A sum of squares for two coupled anharmonic coordinates

(a) A particle in two dimensions has H = −∇² + V with V = x⁴ + 2y⁴ − 2xy (ħ²/2m = 1). E₀ is its lowest energy. Enclose E₀ between a sum of squares and a Gaussian.
(b) As in (a), with V = x⁴ + 4y⁴ − 2xy.

Bounds are rounded outwards (lower ones down, upper ones up). Gaps and percentages come from the rounded numbers as printed.

(a) For any real vector field W, H = ΣAᵢ†Aᵢ + U with Aᵢ = ∂ᵢ + Wᵢ and U = V + div W − |W|². So E₀ ≥ min U.

W = (x, y) has div W = 2 and |W|² = x² + y², so
  U = x⁴ + 2y⁴ − x² − 2xy − y² + 2
    = (x² − y²/2 − 1/2)² + (7/4)(y² − 3/7)² + (xy − 1)² + 3/7
and E₀ ≥ 3/7 > 0.42.

W = (3x/4 − y/2, 5y/4 − x/2) has div W = 2 and |W|² = 13x²/16 − 2xy + 29y²/16, so
  U = x⁴ + 2y⁴ − 13x²/16 − 29y²/16 + 2
    = (x² − 13/32)² + 2(y² − 29/64)² + 2917/2048
and E₀ ≥ 2917/2048 > 1.42.

Upper bound. Let ψ² be Gaussian with covariance C = [[α, κ], [κ, β]] and mean 0, so that its kinetic energy is tr C⁻¹/4. Here ⟨V⟩ = 3α² + 6β² − 2κ. With α = 1/3, β = 1/3 and κ = 1/15, E₀ ≤ (25/32 + 25/32) + (1/3 + 2/3 − 2/15) = 583/240 < 2.43.

So 1.42 ≤ E₀ ≤ 2.43, a gap of 38% of the zero-point energy (2.68). Numerically (uncertified) E₀ ≈ 2.327. On the same scale the lower bounds 0.42 and 1.42 miss it by 71% and 34%, and the upper by 3.8%.

(b) W = (x, y) has div W = 2 and |W|² = x² + y², so
  U = x⁴ + 4y⁴ − x² − 2xy − y² + 2
    = (x² − y² − 1/2)² + 3(y² − 1/3)² + 2(xy − 1/2)² + 11/12
and E₀ ≥ 11/12 > 0.91.

W = (x − y/3, 5y/3 − x/3) has div W = 8/3 and |W|² = 10x²/9 − 16xy/9 + 26y²/9, so
  U = x⁴ + 4y⁴ − 10x²/9 − 2xy/9 − 26y²/9 + 8/3
    = (x² − y²/4 − 5/9)² + (63/16)(y² − 76/189)² + (1/2)(xy − 2/9)² + 962/567
and E₀ ≥ 962/567 > 1.69.

Upper bound. Here ⟨V⟩ = 3α² + 12β² − 2κ. With α = 2/5, β = 1/5 and κ = 1/25, E₀ ≤ (125/196 + 125/98) + (12/25 + 12/25 − 2/25) = 13687/4900 < 2.80.

So 1.69 ≤ E₀ ≤ 2.80, a gap of 38% of the zero-point energy (2.95). Numerically (uncertified) E₀ ≈ 2.696. On the same scale the lower bounds 0.91 and 1.69 miss it by 61% and 34%, and the upper by 3.5%.